Heat-bath dynamics of the paths of a 4-state Markov chain

A doubly infinite sequence of the letters a, b, c, d is a stationary Markov chain, whose transition matrix is [[2,2,0,2], [3,2,1,0], [3,1,1,1], [0,3,2,1]]/6. At rate 1 each site is redrawn given all the others. Bound the generator's gap Δ in equilibrium.

All bounds are rounded outwards (lower ones down, upper ones up). The percentage width comes from the printed bounds, as does the percentage after “at least”, which is rounded down.

Minus the generator is H = Σhᵢ, with projectors hᵢ = 1 − (conditional average over site i). In each context, with a dot for that site, the odds of a:b:c:d are
2:3:0:0 in a·a
2:2:0:3 in a·b
0:1:0:2 in a·c
2:0:0:1 in a·d
2:2:1:0 in b·a
6:4:1:0 in b·b
0:2:1:0 in b·c
6:0:1:0 in b·d
2:1:1:0 in c·a
6:2:1:3 in c·b
0:1:1:2 in c·c
6:0:1:1 in c·d
0:3:2:0 in d·a
0:6:2:3 in d·b
0:3:2:2 in d·c
0:0:2:1 in d·d
The moves connect all fillings of 2 or more sites, so only constants are invariant.

Path coupling gives Δ ≥ κ if a one-site difference between two copies always heals faster, by κ, than it spreads. The same update rule extends to forbidden configurations, so the copies may pass through those. The difference heals at rate 1, and spreads at the total variation by which it shifts a neighbour's law. When the site beyond is a, b, c, d, that is:
difference | left | right | worst total
a/b | 3/7, 8/55, 1/4, 3/11 | 1/5, 3/7, 2/3, 1/3 | 23/21
a/c | 2/3, 2/5, 1/2, 2/7 | 7/20, 25/84, 1/4, 5/24 | 61/60
a/d | 3/5, 16/35, 3/8, 3/5 | 2/5, 34/77, 8/21, 2/3 | 19/15
b/c | 2/7, 6/11, 1/2, 9/77 | 3/20, 1/4, 1/2, 1/8 | 23/22
b/d | 8/21, 4/11, 7/24, 6/11 | 2/5, 6/11, 2/7, 6/7 | 108/77
c/d | 2/3, 6/7, 3/4, 3/7 | 1/2, 1/2, 3/14, 3/4 | 45/28
So κ = 1 − 45/28 = −17/28, which fails.

H² is H plus anticommutators, and only nearby ones can be negative. They obey {hᵢ,hⱼ} ≥ −c(hᵢ + hⱼ), with c the largest canonical correlation below 1 between the two sites, given the rest. The leading cases, one for each nonzero value:
context | joint weights | c²
a··a | [[4,6,0,0], [6,6,3,0], [0,0,0,0], [0,9,6,0]] | 525x² − 145x + 4 = 0, x = (29 + √505)/210
a··b | [[4,4,0,6], [6,4,1,0], [0,0,0,0], [0,6,2,3]] | 88935x² − 34595x + 3188 = 0, x = 0.239
a··c | [[0,2,0,4], [0,2,1,0], [0,0,0,0], [0,3,2,2]] | 3969x² − 1233x + 16 = 0, x = 0.297
a··d | [[4,0,0,2], [6,0,1,0], [0,0,0,0], [0,0,2,1]] | 2835x² − 1719x + 196 = 0, x = 0.454
b··b | [[12,12,0,18], [12,8,2,0], [6,2,1,3], [0,0,0,0]] | 266805x² − 60602x + 1030 = 0, x = 0.209
b··c | [[0,6,0,12], [0,4,2,0], [0,1,1,2], [0,0,0,0]] | (63x − 2)(11x − 4) = 0, x = 4/11
c··c | [[0,6,0,12], [0,2,1,0], [0,1,1,2], [0,3,2,2]] | 1008x² − 295x + 7 = 0, x = 0.267
c··d | [[12,0,0,6], [6,0,1,0], [6,0,1,1], [0,0,2,1]] | (64x − 7)(3x − 1) = 0, x = 1/3
d··c | [[0,0,0,0], [0,6,3,0], [0,2,2,4], [0,3,2,2]] | 135/539
d··d | [[0,0,0,0], [18,0,3,0], [12,0,2,2], [0,0,2,1]] | 2205x² − 653x + 18 = 0, x = 0.265
So c ≤ 0.674: H² ≥ (1 − 2c)H has coefficient −0.348 and fails.

The transfer matrix on a, b, c, d is [[2,2,0,2], [3,2,1,0], [3,1,1,1], [0,3,2,1]]/6. From (x − 1)(54x³ + 6x − 1) = 0 its top eigenvalue is 1, with left vector (21, 20, 8, 10) and right (1, 1, 1, 1). So P(aa) = 7/59, P(ab) = 7/59, P(ad) = 7/59, P(ba) = 10/59, P(bb) = 20/177, P(bc) = 10/177, P(ca) = 4/59, P(cb) = 4/177, P(cc) = 4/177, P(cd) = 4/177, P(db) = 5/59, P(dc) = 10/177, P(dd) = 5/177.

Upper bounds. A test function Σₓe^(ikx)uₓ gives Δ ≤ f/S, its Dirichlet form over its variance, per site. Below, [w] is 1 where the string w occurs and 0 elsewhere. For u = [a] − [d] at k = π/2, f sums probability × rate × |change|² over one direction of each move that contributes: a(b→a)a 7/118 × 2/5 × 1; a(b→a)b 7/177 × 2/7 × 1; a(d→a)b 7/118 × 2/7 × 4; a(d→a)d 7/354 × 2/3 × 4; a(d→b)b 7/118 × 2/7 × 1; a(d→b)c 7/177 × 1/3 × 1; b(b→a)a 10/177 × 2/5 × 1; b(b→a)b 20/531 × 6/11 × 1; b(c→a)a 5/177 × 2/5 × 1; b(c→a)b 5/531 × 6/11 × 1; b(c→a)d 5/531 × 6/7 × 1; c(b→a)a 2/177 × 1/2 × 1; c(b→a)b 4/531 × 1/2 × 1; c(c→a)a 2/177 × 1/2 × 1; c(c→a)b 2/531 × 1/2 × 1; c(c→a)d 2/531 × 3/4 × 1; c(d→a)b 2/177 × 1/2 × 4; c(d→a)d 2/531 × 3/4 × 4; c(d→b)b 2/177 × 1/6 × 1; c(d→b)c 4/531 × 1/4 × 1; c(d→c)b 2/177 × 1/12 × 1; c(d→c)c 4/531 × 1/4 × 1; c(d→c)d 2/531 × 1/8 × 1; d(d→b)b 5/354 × 6/11 × 1; d(d→b)c 5/531 × 3/7 × 1; d(d→c)b 5/354 × 2/11 × 1; d(d→c)c 5/531 × 2/7 × 1; d(d→c)d 5/1062 × 2/3 × 1. S is the Fourier sum of the covariances at all distances. The best few distinct bounds from each length of string, with k the best multiple of π/2 or π/3 for each u:
u | mean | covariance at distance 0, 1, … | k | S | f | Δ ≤
[a] | 21/59 | 798/3481, −28/3481, −581/20886 | π/2 | 0.291 | 0.161 | 0.554
[d] | 10/59 | 490/3481, −5/10443, −305/20886 | π/2 | 0.17346 | 0.095937 | 0.554
[a] − [d] | 11/59 | 1708/3481, −68/10443, −180/3481 | π/2 | 0.606 | 0.334 | 0.552
[c] − [d] | −2/59 | 1058/3481, −307/10443, −122/3481 | 2π/3 | 0.3837 | 0.2174 | 0.567
[ad] | 7/59 | 364/3481, −49/3481, −49/3481 | π/2 | 0.1355 | 36/413 | 0.644
[ba] | 10/59 | 490/3481, −100/3481, −5/10443 | 2π/3 | 0.1796 | 0.1733 | 0.965
Optimizing u on 2, 3, 4, 5 sites (9, 29, 94, 304 parameters, 0.3 s) gives Δ ≤ 0.319, 0.3050, 0.3039, 0.3037 at k = 9π/16.

Lower bounds. Let εₘ be the least nonzero level of m consecutive terms with the worst fixed boundary. Terms more than 1 apart commute, so their products are ≥ 0, and ‖h‖ ≤ 1. Squaring the block and adding its translates, as Knabe did, then gives Δ ≥ (mεₘ − 1)/(m − 1). Gosset and Mozgunov's weights j(m + 1 − j) on the terms give (25/21)(ε₄ − 1/5) at m = 4. A semidefinite program also finds a γ for which H² − γH splits into positive m-term pieces and positive distant products, so Δ ≥ γ.
m | largest matrix | εₘ ≥ | that boundary | Knabe | Gosset–Mozgunov | unknowns in the program | γ | seconds
2 | 13 | 0.3261 | a…d | none | none | 37 | 0.0211 | 0.07
3 | 42 | 0.3139 | a…c | none | 0.0193 | 534 | 0.278 | 0.3
4 | 136 | 0.3195 | c…c | 0.0926 | 0.142 | 6080 | 0.2981 | 50

So 0.2981 ≤ Δ ≤ 0.3037, a width of 1.8% of the upper bound. The level ε₄ exceeds Δ by at least 5.2%.